Sum-rule bounds on the π polarizability of NH₂BHNHBH₂

B₂H₆N₂ is the planar all-trans zigzag NH₂–BH–NH–BH₂, numbered 1 to 4 in that order. Its chain bonds lie in the yz plane at ±30° to +y, with the even atoms towards +z, and all its angles are 120°. It has N1–B2 = 1.41, B2–N3 = 1.45, N3–B4 = 1.41, N–H = 1.01 and B–H = 1.19 Å. Ĥ is the Coulomb Hamiltonian of 4 π electrons (26 more are frozen) in 4 orbitals: π₁² π₂² of Hartree–Fock (RHF) in cc-pVDZ, and the 2 virtual π combinations closest to the STO-3G space. Its rounded integrals define a finite-basis problem, not the continuum one. Energies are in Eh, with totals counted from E(RHF) = −161.883 Eh. The Fock levels are π₁ −0.473 (44% on N3), π₂ −0.398 (57% on N1), π₃ 0.255 (65% on B4) and π₄ 0.366 (53% on B2). Percentages are uncertified weights of orbitals on atoms and, below, of vectors in excitations i → a of the RHF determinant (only the largest are listed).

ψ is the lowest of 20 ¹A′ states (in Cs). An excited state n, at ω above it, has strength s = |⟨n|Y|ψ⟩|², where Y sums the electrons' coordinates. Bound α_yy = 2Σs/ω, and likewise α_zz, in atomic units, from the sums m_k = Σsωᵏ, which are expectation values in ψ, and a sharp floor under ω. Bounds are rounded outwards. Widths are taken from the printed bounds; other table entries, intermediate steps and diagnostics use unrounded values.

Y takes ψ into 19 excited ¹A′ states, as 74% π₂ → π₃, 10% π₂ → π₄ and 8.1% π₁ → π₃. The lowest (80% π₂ → π₃) has ω ≥ Δ = 0.376. Both ψ and Δ come from an untimed diagonalization, and are then verified. The sums are m₀ = 3.08653, m₁ = 1.18379, m₂ = 0.462163 and m₃ = 0.189123. Putting every ω at Δ gives Unsöld's α_yy ≤ 2m₀/Δ = 6.1731/0.376 ≈ 16.5. The mean is a₁ = m₁/m₀ = 0.38353, so by convexity α_yy ≥ 6.1731/0.38353 ≈ 16.09. With the variance b₁² = m₂/m₀ − a₁² ≈ 0.00264, the worst case is a 2×2 matrix with elements a₁, b₁ and a* that has one level at Δ. That needs a* = 0.376 + 0.00264/(0.38353 − 0.376) ≈ 0.73, so α_yy ≤ 6.1731/(0.38353 − 0.00264/0.7262) ≈ 16.25. From m₃ the true element is a₂ ≈ 1.074, and 6.1731/(0.38353 − 0.00264/1.074) ≈ 16.199 is a lower bound again. In general the sums through m_2k fix k Lanczos steps, and α_yy = 2m₀/(a₁ − b₁²/(a₂ − b₂²/…)). As the derivatives of 1/ω alternate in sign, this is too low when cut off after a_k (Gauss), and too high when closed by the a* that puts a pole at Δ (Radau):
k | a_k | b_k | a* | α_yy ≥ | ≤ | width/middle
1 | 0.3835 | 0.05136 | 0.7262 | 16.09 | 16.25 | 0.99%
2 | 1.074 | 0.3136 | 0.6586 | 16.199 | 16.216 | 0.10%
3 | 0.7501 | 0.2385 | 0.9980 | 16.2135 | 16.2150 | 0.0093%

The 3 steps take 0.2 ms. At k = 2, Gauss puts the rounded strengths 3.070 at 0.380 and 0.017 at 1.078, and Radau 2.945 at 0.376, 0.133 at 0.495 and 0.009 at 1.245. The uncertified spectrum's main lines are 2.96 at 0.376 (80% π₂ → π₃), 0.0275 at 0.459 (71% π₁ → π₃) and 0.0834 at 0.503 (72% π₂ → π₄). Radau's pole at Δ gives 97% of its bound, and the real level 97% of α_yy. The upper side has 7.3% of the unrounded slack. The oscillator strengths sum to 2m₁ = 2.37, against 4 active electrons.

Z takes ψ into 19 excited ¹A′ states, as 71% π₁ → π₄ and 24% π₂ → π₃. The lowest (80% π₂ → π₃) has ω ≥ Δ = 0.376. Here m₀ = 0.8202, so α_zz ≤ 1.640/0.376 ≈ 4.37, and then:
k | a_k | b_k | a* | α_zz ≥ | ≤ | width/middle
1 | 0.5074 | 0.1003 | 0.4526 | 3.23 | 3.39 | 4.8%
2 | 0.6503 | 0.3475 | 0.9869 | 3.334 | 3.360 | 0.78%
3 | 1.077 | 0.1873 | 0.7642 | 3.3565 | 3.3578 | 0.039%

By each table's last row, the difference α_yy − α_zz lies in [12.8557, 12.8585], and its sign is settled at k = 1. At a frequency ν < 0.376, 2/ω becomes 1/(ω − ν) + 1/(ω + ν). At k = 3, the ν² coefficient of α_yy lies in [112.84, 112.96], and α_yy(ν) in:
ν | k = 1 | k = 2 | k = 3
0.11 | [17.53, 17.76] | [17.680, 17.711] | [17.7052, 17.7085]
0.23 | [25.13, 25.88] | [25.56, 25.74] | [25.693, 25.722]
0.34 | [75.1, 88.4] | [81.5, 87.0] | [85.0, 86.9]

Changing N1–B2 from 1.41 Å, with new orbitals:
N1–B2 | Δ | m₀ | a₁ | b₁ | α_yy at k = 1 | at k = 3
1.20 Å | 0.398 | 2.928 | 0.4304 | 0.0773 | [13.60, 13.94] | [13.8894, 13.8916]
1.60 Å | 0.351 | 3.096 | 0.3582 | 0.0485 | [17.28, 17.46] | [17.4041, 17.4058]
1.70 Å | 0.338 | 3.055 | 0.3502 | 0.0506 | [17.45, 17.69] | [17.6046, 17.6067]

So α_yy rises at each step from 1.20 Å to 1.70 Å.